A wire network of eight cells at flux 1/12 per square

· 1 2 2 3
· 4 2 · ·
· 5 2 6 ·
7 5 8 8 ·

Equal digits mark the unit squares of one cell, and thin wires follow the cells' outlines. With f = 1/12 flux quanta per square, bound the lowest eigenvalue λ of (−i d/ds − a)², where a is the vector potential along a wire and junctions are Kirchhoff. In a superconductor, λ sets the Little–Parks shift of Tc.

Bounds are rounded outwards (lower ones down, upper ones up). Percentages come from the printed bounds.

From the picture's lower left corner, the junctions are at A(2, 4), B(4, 4), C(1, 3), D(2, 3), E(4, 3), F(1, 2), G(2, 2), H(3, 2), I(1, 1), J(2, 1), K(3, 1), L(4, 1), M(1, 0), N(2, 0). A ring of length P whose flux is δ from an integer costs at least (2πδ/P)². Share out each wire's kinetic energy among rings:

cells enclosed | wires | P | flux | level | share | share×level ≥
1 | AC AD CD | 4 | 1/12 | π²/576 | 3/10 | 0.0051
3 | BE BE′ | 4 | 1/12 | π²/576 | 3/5 | 0.0102
6 | HK HL KL | 4 | 1/12 | π²/576 | 1/5 | 0.0034
7 | IM IM′ | 4 | 1/12 | π²/576 | 7/10 | 0.0119
8 | JK JN KL LN | 6 | 1/6 | π²/324 | 1/10 | 0.0030
1, 4 | AC AD CF DG FG | 6 | 1/6 | π²/324 | 1/5 | 0.0060
2, 5 | AB AD BE DG EH FG FI HK IM JK JN MN | 14 | 1/2 | π²/196 | 1/10 | 0.0050
2, 8 | AB AD BE DG EH GJ HK JN KL LN | 14 | 1/2 | π²/196 | 1/10 | 0.0050
5, 8 | FG FI GJ IM JK KL LN MN | 10 | 1/3 | π²/225 | 1/10 | 0.0043
6, 8 | HK HL JK JN LN | 8 | 1/4 | π²/256 | 1/10 | 0.0038
1, 2, 3 | AB AC BE′ CD DG EH GJ HK JK | 14 | 1/2 | π²/196 | 1/10 | 0.0050
1, 2, 6 | AB AC BE CD DG EH GJ HL JK KL | 14 | 1/2 | π²/196 | 1/10 | 0.0050
2, 3, 4 | AB AD BE′ CD CF EH FG GJ HK JK | 14 | 1/2 | π²/196 | 1/10 | 0.0050
2, 3, 6 | AB AD BE′ DG EH GJ HL JK KL | 14 | 1/2 | π²/196 | 1/10 | 0.0050
4, 5, 7 | CD CF DG FI GJ IM′ JN MN | 10 | 1/3 | π²/225 | 1/10 | 0.0043
1, 4, 5, 7 | AC AD CF DG FI GJ IM′ JN MN | 12 | 5/12 | 25π²/5184 | 1/10 | 0.0047
4, 5, 6, 8 | CD CF DG FI GJ HK HL IM JK LN MN | 14 | 1/2 | π²/196 | 1/10 | 0.0050
5, 6, 7, 8 | FG FI GJ HK HL IM′ JK LN MN | 14 | 1/2 | π²/196 | 1/10 | 0.0050

No wire's shares may exceed 1 in all, and each wire collects share×level from every ring through it. The phase θ is for later.

wire | cells beside it | ℓ | θ = 2πf∫x dy | share used | cost per probability
AB | 2 | 2 | 0 | 3/5 | 0.0050 + 0.0050 + 0.0050 + 0.0050 + 0.0050 + 0.0050 = 0.0300
AC | 1 | 2 | −π/6 | 4/5 | 0.0051 + 0.0060 + 0.0050 + 0.0050 + 0.0047 = 0.0258
AD | 1, 2 | 1 | −π/3 | 1 | 0.0051 + 0.0060 + 0.0050 + 0.0050 + 0.0050 + 0.0050 + 0.0047 = 0.0358
BE | 2, 3 | 1 | −2π/3 | 9/10 | 0.0102 + 0.0050 + 0.0050 + 0.0050 = 0.0252
BE′ | 3 | 3 | −5π/6 | 9/10 | 0.0102 + 0.0050 + 0.0050 + 0.0050 = 0.0252
CD | 1, 4 | 1 | 0 | 4/5 | 0.0051 + 0.0050 + 0.0050 + 0.0050 + 0.0043 + 0.0050 = 0.0294
CF | 4 | 1 | −π/6 | 3/5 | 0.0060 + 0.0050 + 0.0043 + 0.0047 + 0.0050 = 0.0250
DG | 2, 4 | 1 | −π/3 | 1 | 0.0060 + 0.0050 + 0.0050 + 0.0050 + 0.0050 + 0.0050 + 0.0043 + 0.0047 + 0.0050 = 0.0450
EH | 2 | 2 | −π/2 | 3/5 | 0.0050 + 0.0050 + 0.0050 + 0.0050 + 0.0050 + 0.0050 = 0.0300
FG | 4, 5 | 1 | 0 | 3/5 | 0.0060 + 0.0050 + 0.0043 + 0.0050 + 0.0050 = 0.0253
FI | 5 | 1 | −π/6 | 3/5 | 0.0050 + 0.0043 + 0.0043 + 0.0047 + 0.0050 + 0.0050 = 0.0283
GJ | 2, 5 | 1 | −π/3 | 1 | 0.0050 + 0.0043 + 0.0050 + 0.0050 + 0.0050 + 0.0050 + 0.0043 + 0.0047 + 0.0050 + 0.0050 = 0.0483
HK | 2, 6 | 1 | −π/2 | 9/10 | 0.0034 + 0.0050 + 0.0050 + 0.0038 + 0.0050 + 0.0050 + 0.0050 + 0.0050 = 0.0372
HL | 6 | 2 | −2π/3 | 7/10 | 0.0034 + 0.0038 + 0.0050 + 0.0050 + 0.0050 + 0.0050 = 0.0272
IM | 5, 7 | 1 | −π/6 | 1 | 0.0119 + 0.0050 + 0.0043 + 0.0050 = 0.0262
IM′ | 7 | 3 | 0 | 1 | 0.0119 + 0.0043 + 0.0047 + 0.0050 = 0.0259
JK | 2, 8 | 1 | 0 | 1 | 0.0030 + 0.0050 + 0.0043 + 0.0038 + 0.0050 + 0.0050 + 0.0050 + 0.0050 + 0.0050 + 0.0050 = 0.0461
JN | 5, 8 | 1 | −π/3 | 3/5 | 0.0030 + 0.0050 + 0.0050 + 0.0038 + 0.0043 + 0.0047 = 0.0258
KL | 6, 8 | 1 | 0 | 7/10 | 0.0034 + 0.0030 + 0.0050 + 0.0043 + 0.0050 + 0.0050 = 0.0257
LN | 8 | 3 | −2π/3 | 3/5 | 0.0030 + 0.0050 + 0.0043 + 0.0038 + 0.0050 + 0.0050 = 0.0261
MN | 5 | 1 | 0 | 3/5 | 0.0050 + 0.0043 + 0.0043 + 0.0047 + 0.0050 + 0.0050 = 0.0283

The cheapest wire bounds the whole, so λ ≥ 0.0250, set by CF. From above, London's trial state has constant modulus. If its phase winds (0, 1, 0, 0, 0, 0, 0, 0) times around the cells, its loop currents 2πj obey Kirchhoff's equations, with lengths as resistances and winding − flux as the source:

4j₁ − j₂ − j₄ = −1/12
−j₁ + 10j₂ − j₃ − j₄ − j₅ − j₆ − j₈ = 1 − 1/3
−j₂ + 4j₃ = −1/12
−j₁ − j₂ + 4j₄ − j₅ = −1/12
−j₂ − j₄ + 6j₅ − j₇ − j₈ = −1/6
−j₂ + 4j₆ − j₈ = −1/12
−j₅ + 4j₇ = −1/12
−j₂ − j₅ − j₆ + 6j₈ = −1/6

Thus j ≈ (−0.01104, 0.05627, −0.00677, −0.01709, −0.03025, −0.01317, −0.02840, −0.02564), and Σj×(right side) ≈ 0.05320. Times 4π², over the total length 31, this gives λ ≤ 0.06776. The windings (0, 0, 0, 0, 0, 0, 0, 0) give the next-lowest value, 0.08149.

Solving on each wire gives an exact count. The levels below k² number Σ⌊kℓ/π⌋ plus the negative pivots of the Hermitian matrix with diagonal Σ cot kℓ and off-diagonals −Σexp(iθ)/sin kℓ.

Here every kℓ is below π, so only the pivots count.

k | pivots, A to N | count
0.249 | 7.61, 6.28, 9.08, 6.51, 1.98, 8.96, 5.62, 5.10, 5.88, 8.10, 7.10, 1.81, 3.50, 0.0040 | 0
0.2491 | 7.61, 6.27, 9.07, 6.51, 1.98, 8.96, 5.62, 5.09, 5.88, 8.09, 7.10, 1.80, 3.49, −0.0020 | 1

The count gives 0.062001 ≤ λ ≤ 0.062051. The rings reach 40% of that upper bound, and London's exceeds it by 9.2%.

The three methods at this and other fields:

flux f | rings' bound, best shares | λ | London's bound | windings
1/12 | 0.0269 | 0.062001 to 0.062051 | 0.0678 | (0, 1, 0, 0, 0, 0, 0, 0)
1/6 | 0.0402 | 0.0971 to 0.0972 | 0.142 | (0, 1, 0, 0, 0, 0, 0, 0)
1/4 | 0.0584 | 0.156 to 0.157 | 0.201 | (0, 1, 0, 0, 1, 0, 0, 1)
1/3 | 0.0363 | 0.202 to 0.203 | 0.246 | (0, 2, 0, 0, 1, 0, 0, 1)
5/12 | 0.0457 | 0.208 to 0.209 | 0.306 | (1, 2, 0, 0, 1, 0, 0, 1)
1/2 | 0.0593 | 0.217 to 0.218 | 0.370 | (0, 2, 0, 1, 1, 1, 0, 1)